Traces of powers of H for six Pauli strings on four qubits

Each site has a spin ½ with Pauli matrices X, Y, Z, and a string is a product of these. From symmetries and four moments of the spectrum, bound the lowest eigenvalue E₀ of
  (a) H = −2X₃ + 2X₁Z₃ + 2Y₁Z₄ + X₃Z₄ + Z₂Z₃X₄ − 2Y₂Y₃X₄
  (b) H = −X₃ + X₁Z₃ − Y₁Z₄ + X₃Z₄ − Z₂Z₃X₄ − Y₂Y₃X₄
  (c) H = −X₃ + 2X₁Z₃ + 2Y₁Z₄ − X₃Z₄ + Z₂Z₃X₄ + Y₂Y₃X₄

Bounds are rounded outwards (lower ones down, upper ones up). Percentages come from the rounded numbers as printed.

(a) Let τ be the trace divided by 16, which picks out the constant term. Then τ(H) = 0 and τ(H²) = 4 + 4 + 4 + 1 + 1 + 4 = 18. The commuting pairs give
  2(−2X₃)(2Y₁Z₄) = −8Y₁X₃Z₄
  2(−2X₃)(X₃Z₄) = −4Z₄
  2(2X₁Z₃)(Z₂Z₃X₄) = 4X₁Z₂X₄
  2(2Y₁Z₄)(X₃Z₄) = 4Y₁X₃
  2(X₃Z₄)(Z₂Z₃X₄) = 2Z₂Y₃Y₄
  2(X₃Z₄)(−2Y₂Y₃X₄) = 4Y₂Z₃Y₄
  2(Z₂Z₃X₄)(−2Y₂Y₃X₄) = 4X₂X₃
so H² = 18 − 8Y₁X₃Z₄ − 4Z₄ + 4X₁Z₂X₄ + 4Y₁X₃ + 2Z₂Y₃Y₄ + 4Y₂Z₃Y₄ + 4X₂X₃. Pairing equal strings, τ(H³) = 0 and τ(H⁴) = 18² + 8² + 4² + 4² + 4² + 2² + 4² + 4² = 472.

By Samuelson's inequality, a value taken by a fraction w of a list is within √(variance·(1/w − 1)) of its mean. With w = 1/16, E₀ ≥ −√(18·15) = −3√30 ≥ −16.4317.

The string Z₁Y₂Z₃ anticommutes with every term, so −E₀ is a level of equal multiplicity, and E₀² fills at least 1/8 of the spectrum of H². For H², the variance is τ(H⁴) − τ(H²)². Here the mean is 18 and the variance is 472 − 324 = 148. So E₀² ≤ 18 + √(148·7) = 18 + 2√259, and E₀ ≥ −7.0843.

The best mixed state proportional to (H − b)² has as its energy the lower root of τ(H²)x² − τ(H³)x − τ(H²)². From 18x² − 324 = 0, E₀ ≤ −3√2 ≤ −4.2426. To do better, take these blocks side by side (unnormalized, with Z = 1 on ↑):
  |↑⟩ + i|↓⟩ on site 1, with ⟨X₁⟩ = 0, ⟨Y₁⟩ = 1
  |↑↑↑⟩ − 3|↑↑↓⟩ − |↑↓↑⟩ − 3|↑↓↓⟩ − |↓↑↑⟩ − 3|↓↑↓⟩ + |↓↓↑⟩ − 3|↓↓↓⟩ on sites 2, 3 and 4, with ⟨X₃⟩ = 4/5, ⟨Z₃⟩ = 0, ⟨Z₄⟩ = −4/5, ⟨X₃Z₄⟩ = −1, ⟨Y₂Y₃X₄⟩ = 3/5, ⟨Z₂Z₃X₄⟩ = −3/5
A term's mean is the product of its parts' means in the blocks. This gives ⟨H⟩ = −2·(4/5) + 2·(−4/5) − 1 − 3/5 − 2·(3/5) = −6.

Hence −7.0843 ≤ E₀ ≤ −6, a gap of 18% of the trial energy's depth below the spectrum's mean (at 0). Numerically (uncertified) E₀ ≈ −6.3852, so the lower bound has 64% of the slack.

(b) Here τ(H²) = 1 + 1 + 1 + 1 + 1 + 1 = 6. The commuting pairs give
  2(−X₃)(−Y₁Z₄) = 2Y₁X₃Z₄
  2(−X₃)(X₃Z₄) = −2Z₄
  2(X₁Z₃)(−Z₂Z₃X₄) = −2X₁Z₂X₄
  2(−Y₁Z₄)(X₃Z₄) = −2Y₁X₃
  2(X₃Z₄)(−Z₂Z₃X₄) = −2Z₂Y₃Y₄
  2(X₃Z₄)(−Y₂Y₃X₄) = 2Y₂Z₃Y₄
  2(−Z₂Z₃X₄)(−Y₂Y₃X₄) = −2X₂X₃
so H² = 6 + 2Y₁X₃Z₄ − 2Z₄ − 2X₁Z₂X₄ − 2Y₁X₃ − 2Z₂Y₃Y₄ + 2Y₂Z₃Y₄ − 2X₂X₃. Pairing equal strings, τ(H³) = 0 and τ(H⁴) = 6² + 2² + 2² + 2² + 2² + 2² + 2² + 2² = 64.

With w = 1/16, E₀ ≥ −√(6·15) = −3√10 ≥ −9.4869.

The string Z₁Y₂Z₃ anticommutes with every term, so E₀² fills at least 1/8 of the spectrum of H². Here the mean is 6 and the variance is 64 − 36 = 28. So E₀² ≤ 6 + √(28·7) = 20, and E₀ ≥ −2√5 ≥ −4.4722.

From 6x² − 36 = 0, E₀ ≤ −√6 ≤ −2.4494. To do better, take these blocks side by side:
  |↑⟩ − i|↓⟩ on site 1, with ⟨X₁⟩ = 0, ⟨Y₁⟩ = −1
  2|↑↑↑⟩ + 5|↑↑↓⟩ − 2|↑↓↑⟩ + 5|↑↓↓⟩ + 2|↓↑↑⟩ − 5|↓↑↓⟩ − 2|↓↓↑⟩ − 5|↓↓↓⟩ on sites 2, 3 and 4, with ⟨X₃⟩ = 21/29, ⟨Z₃⟩ = 0, ⟨Z₄⟩ = −21/29, ⟨X₃Z₄⟩ = −1, ⟨Y₂Y₃X₄⟩ = ⟨Z₂Z₃X₄⟩ = 20/29
This gives ⟨H⟩ = −21/29 − (−1)·(−21/29) − 1 − 20/29 − 20/29 = −111/29 ≤ −3.8275.

Hence −4.4722 ≤ E₀ ≤ −3.8275, a gap of 17% of the trial energy's depth below the spectrum's mean (at 0). Numerically E₀ ≈ −4.0000, so the lower bound has 73% of the slack.

(c) Here τ(H²) = 1 + 4 + 4 + 1 + 1 + 1 = 12. The commuting pairs give
  2(−X₃)(2Y₁Z₄) = −4Y₁X₃Z₄
  2(−X₃)(−X₃Z₄) = 2Z₄
  2(2X₁Z₃)(Z₂Z₃X₄) = 4X₁Z₂X₄
  2(2Y₁Z₄)(−X₃Z₄) = −4Y₁X₃
  2(−X₃Z₄)(Z₂Z₃X₄) = −2Z₂Y₃Y₄
  2(−X₃Z₄)(Y₂Y₃X₄) = 2Y₂Z₃Y₄
  2(Z₂Z₃X₄)(Y₂Y₃X₄) = −2X₂X₃
so H² = 12 − 4Y₁X₃Z₄ + 2Z₄ + 4X₁Z₂X₄ − 4Y₁X₃ − 2Z₂Y₃Y₄ + 2Y₂Z₃Y₄ − 2X₂X₃. Pairing equal strings, τ(H³) = 0 and τ(H⁴) = 12² + 4² + 2² + 4² + 4² + 2² + 2² + 2² = 208.

With w = 1/16, E₀ ≥ −√(12·15) = −6√5 ≥ −13.4165.

The string Z₁Y₂Z₃ anticommutes with every term, so E₀² fills at least 1/8 of the spectrum of H². Here the mean is 12 and the variance is 208 − 144 = 64. So E₀² ≤ 12 + √(64·7) = 12 + 8√7, and E₀ ≥ −5.759.

From 12x² − 144 = 0, E₀ ≤ −2√3 ≤ −3.4641. To do better, take these blocks side by side:
  7|↑↑↑⟩ + (−2 − i)|↑↑↓⟩ + (6 − 3i)|↑↓↑⟩ + (1 − 2i)|↑↓↓⟩ + (−3 − 6i)|↓↑↑⟩ + (2 + i)|↓↑↓⟩ − 7i|↓↓↑⟩ + (1 − 2i)|↓↓↓⟩ on sites 1, 3 and 4, with ⟨X₃⟩ = ⟨X₃Z₄⟩ = 21/26, ⟨X₁Z₃⟩ = ⟨Z₃X₄⟩ = −1/2, ⟨Y₁Z₄⟩ = −21/26, ⟨Y₃X₄⟩ = −1/26
  |↑⟩ on site 2, with ⟨Y₂⟩ = 0, ⟨Z₂⟩ = 1
This gives ⟨H⟩ = −21/26 + 2·(−1/2) + 2·(−21/26) − 21/26 − 1/2 = −123/26 ≤ −4.7307.

Hence −5.759 ≤ E₀ ≤ −4.7307, a gap of 22% of the trial energy's depth below the spectrum's mean (at 0). Numerically E₀ ≈ −5.1231, so the lower bound has 62% of the slack.